A spin-7 Bose gas with collision energies 0, 3, 3, 3, 5, 6, 7, 8: bounds for all particle numbers

N bosons of spin f = 7 share one spatial mode, so each has 15 states. With n_F the number of pairs of total spin F = 0, 2, 4, 6, 8, 10, 12, 14,
H = 3 n₂ + 3 n₄ + 3 n₆ + 5 n₈ + 6 n₁₀ + 7 n₁₂ + 8 n₁₄.
Bound the ground-state energy E_N for every N, and the energy per pair e = lim 2E_N/N².

Bounds are rounded outwards (lower ones down, upper ones up), and the certificate's constant and x_F terms down. Gaps and percentages come from the printed numbers.

The energy per pair is linear in the fractions x_F of pairs with each F, and any condensate bounds it from above. In one Zeeman state the x_F are squared Clebsch–Gordan coefficients, and the energies are about 8 for |7⟩, 7.519 for |6⟩, 7.060 for |5⟩, 6.631 for |4⟩, 6.024 for |3⟩, 5.785 for |2⟩, 5.671 for |1⟩ and 5.437 for |0⟩. The lowest has x = (1/15, 56/663, 20412/230945, 1000/10659, 1750/17043, 285768/2414425, 3388/22287, 163592/557175). Among all superpositions of two Zeeman states, the following have the two lowest interior minima. The state √p |7⟩ + √(1 − p) |−7⟩ has at most 8 p² + 8 (1 − p)² + 5.260815 p(1 − p), which is at most 5.31521 at p = 1/2. The state √p |6⟩ + √(1 − p) |−6⟩ has at most (203/27) p² + (203/27) (1 − p)² + 6.409444 p(1 − p), which is at most 5.36163 at p = 1/2. A search over all 15 amplitudes finds nothing below the best of these, so e ≤ 5.31521, with x ≈ (0.06667, 0.22304, 0.15495, 0.04796, 0.00694, 0.00043, 0.00001, 0.50000).

For k = 1, …, 14, the rank-k multipole's square, N + 2 Σ R_k(F) n_F with the 6j symbol R_k(F) = 15{7 7 F; 7 7 k}, isn't negative. So G_k = Σ R_k(F) x_F ≥ −1/(N − 1), which tends to 0. Minimizing over the x_F under such conditions bounds e from below. Start from e ≥ 0 at x₀ = 1, and each time impose the violated one that gains most. Only the closest runners-up are named, and bounds come from the unrounded minima.
1. G₁ = (−56 x₀ − 53 x₂ − 46 x₄ − 35 x₆ − 20 x₈ − x₁₀ + 22 x₁₂ + 49 x₁₄)/56 is −1 there. Imposing G₁ ≥ 0 gives e ≥ 4.26666, at x₀ = 7/15 and x₁₄ = 8/15. In its place, G₇ (which was −1.0) would give 2.35568, G₃ (which was −1.0) would give 2.23044 and G₅ (which was −1.0) would give 2.13674.
2. G₁₁ ≈ −x₀ + 0.4559 x₂ − 0.2299 x₄ − 0.0426 x₆ + 0.3713 x₈ + 0.1123 x₁₀ + 0.0069 x₁₂ + 5×10⁻⁵ x₁₄ is −0.467 there. Imposing G₁₁ ≥ 0 gives e ≥ 5.13570, at x₂ ≈ 0.049, x₆ ≈ 0.524 and x₁₄ ≈ 0.427. In its place, G₇ (which was −0.46) would give 5.07829, G₉ (which was −0.47) would give 4.91460 and G₁₃ (which was −0.47) would give 4.87345.
3. G₇ = (−8398 x₀ + 1121 x₂ + 2297 x₄ − 3027 x₆ + 2193 x₈ − 1531 x₁₀ + 2977 x₁₂ + 169 x₁₄)/8398 is −0.174 there. Imposing G₇ ≥ 0 gives e ≥ 5.30441, at x₀ ≈ 0.130, x₂ ≈ 0.282, x₁₂ ≈ 0.242 and x₁₄ ≈ 0.346. In its place, G₁₀ (which was −0.20) would give 5.17967.
4. G₃ = (−18564 x₀ − 12867 x₂ − 2549 x₄ + 6405 x₆ + 7890 x₈ + 81 x₁₀ − 8567 x₁₂ + 8281 x₁₄)/18564 is −0.283 there. Imposing G₃ ≥ 0 gives e ≥ 5.31475, at x₀ ≈ 0.06425, x₂ ≈ 0.22495, x₄ ≈ 0.15706, x₆ ≈ 0.05224 and x₁₄ ≈ 0.50150. In its place, G₁₃ (which was −0.16) would give 5.31406.
5. G₁₀ ≈ x₀ − 0.5065 x₂ + 0.3929 x₄ − 0.3331 x₆ + 0.2083 x₈ + 0.2637 x₁₀ + 0.0296 x₁₂ + 0.0003 x₁₄ is −0.0052 there. Imposing G₁₀ ≥ 0 gives e ≥ 5.31482, at x₀ ≈ 0.067, x₂ ≈ 0.223, x₄ ≈ 0.155, x₆ ≈ 0.048, x₈ ≈ 0.007 and x₁₄ ≈ 0.500. In its place, G₁₂ (which was −0.0031) would give 5.31482.
All 14 now hold. As Σ x_F = 1,
3 x₂ + 3 x₄ + 3 x₆ + 5 x₈ + 6 x₁₀ + 7 x₁₂ + 8 x₁₄ ≥ 5.314825 + 2.96798 G₁ + 0.934874 G₁₁ + 1.28621 G₇ + 0.139573 G₃ + 0.013801 G₁₀ + 0.863466 x₁₀ + 0.120786 x₁₂,
so for every N, 5.314825 N(N − 1) − 5.342438 N ≤ 2E_N ≤ 5.31521 N(N − 1). This certificate is rounded.

Unrounded, the best condensate has, for k ≤ 8, G₁ = 0, G₂ ≈ 0.67, G₃ = 0, G₄ ≈ 0.26, G₅ = 0, G₆ ≈ 0.055, G₇ = 0, G₈ ≈ 0.0061. With its energy rounded up to 5.31521, the excess of 0.000385 over 5.314825 comes from the certificate's terms (multiplier times value in the unrounded state), led by 0.863466·0.000429 for x₁₀ (96%). The other 4% is rounding and smaller terms.

Any q of the bosons have at least the q-particle ground energy, so that energy per pair also bounds e. It can be taken for the plain H, or after subtracting the best multiples of the G_k.
q | levels | e ≥, plain | e ≥, with G_k | gap | time
2 | 8 | 0.00000 | 5.31482 | 0.077% | 4 ms
3 | 32 | 3.61963 | 5.31483 | 0.075% | 0.4 s
4 | 126 | 3.61963 | 5.31488 | 0.065% | 1 s
Gaps are shares of 233/40 − 5.31521, the gain over the mean pair energy. So 5.31488 ≤ e ≤ 5.31521, with the lower bound from the row q = 4, whose own certificate isn't printed. With the energy capped at that upper bound, the linear program proves that the optimal condensate has 0.066 ≤ x₀ and a spin per boson, √(56 G₁), of at most 0.09.

At finite N, the bounds on E_N are:
N | ≥ (same certificate) | ≥ (linear program at this N) | ≤ (diagonalization) | ≤ (condensate)
4 | 21.2 | 21.2 | 21.8 | 31.9
5 | 39.7 | 39.8 | 43.4 | 53.2
6 | 63.6 | 63.7 | 65.1 | 79.8
8 | 127.4 | 127.5 | 130.1 | 148.9